A waveguide of width 4 with two bulges

x | 0 | 2 | 3 | 9 | 10 | 11 | 13 | 15 | 17
ceiling | 4 | 3 | 2 | 4 | 5 | 2 | 2 | 5 | 4
floor | 0 | 0 | 0 | 0 | 0 | 0 | 0 | 0 | 0

Two hard walls run straight between these heights, and level beyond them. Bound the eigenvalues λₙ of −∇² below the continuum.

Bounds are rounded outwards (lower ones down, upper ones up).

The continuum's edge is π²/16 = 0.6168503. A cross-section of width w costs at least V = π²/w², so the lowest level of −f″ + Vf is a lower bound. Trial states f(x) times the local transverse ground state instead see W = V + (π²(a² + ab + b²)/3 + (a − b)²/4)/w², where a and b are the floor's and ceiling's slopes. So every level of −f″ + Wf is an upper bound (Born–Huang).

x | w | a, b | Ww²
0 to 2 | 4 to 3 | 0, −1/2 | 13π²/12 + 1/16 = 10.75
2 to 3 | 3 to 2 | 0, −1 | 4π²/3 + 1/4 = 13.41
3 to 9 | 2 to 4 | 0, 1/3 | 28π²/27 + 1/36 = 10.26
9 to 10 | 4 to 5 | 0, 1 | 4π²/3 + 1/4 = 13.41
10 to 11 | 5 to 2 | 0, −3 | 4π² + 9/4 = 41.73
11 to 13 | 2 | 0, 0 | π² = 9.870
13 to 15 | 2 to 5 | 0, 3/2 | 7π²/4 + 9/16 = 17.83
15 to 17 | 5 to 4 | 0, −1/2 | 13π²/12 + 1/16 = 10.75

At the energy edge − κ², the solution that decays on the left starts with f′/f = κ. By Sturm, a level lies lower exactly if f has a node or ends with f′/f < −κ. In unit steps, integrate with each step's least V at κ = 0.11, and with its largest W at κ = 0. The integration carries unrounded values.

to x | w there | least V | f′/f | largest W | f′/f
1 | 7/2 | 0.617 | 0.110 | 0.878 | 0.240
2 | 3 | 0.806 | 0.271 | 1.195 | 0.605
3 | 2 | 1.097 | 0.563 | 3.352 | 1.599
4 | 7/3 | 1.813 | 1.023 | 2.566 | 1.408
5 | 8/3 | 1.388 | 0.907 | 1.885 | 1.153
6 | 3 | 1.097 | 0.747 | 1.443 | 0.945
7 | 10/3 | 0.888 | 0.598 | 1.140 | 0.770
8 | 11/3 | 0.734 | 0.459 | 0.924 | 0.617
9 | 4 | 0.617 | 0.323 | 0.763 | 0.476
10 | 5 | 0.395 | 0.072 | 0.838 | 0.473
11 | 2 | 0.395 | −0.143 | 10.432 | 3.124
12 | 2 | 2.467 | 1.161 | 2.467 | 1.433
13 | 2 | 2.467 | 1.351 | 2.467 | 1.365
14 | 7/2 | 0.806 | 0.679 | 4.459 | 1.946
15 | 5 | 0.395 | 0.262 | 1.456 | 1.028
16 | 9/2 | 0.395 | 0.028 | 0.531 | 0.457
17 | 4 | 0.487 | −0.092 | 0.672 | 0.353

The first ends above −0.11 with no node, so no level is below 0.6047. The second fails to show binding. These and finer steps give these levels, where with V only the first is a bound:

step | levels with V | with W
1 | 0.60715 | unbound
1/4 | unbound | unbound
1/32 | unbound | unbound

Neumann cuts at x = 0 and 17 leave level 1 at or above 0.7180, so no level lies below the edge.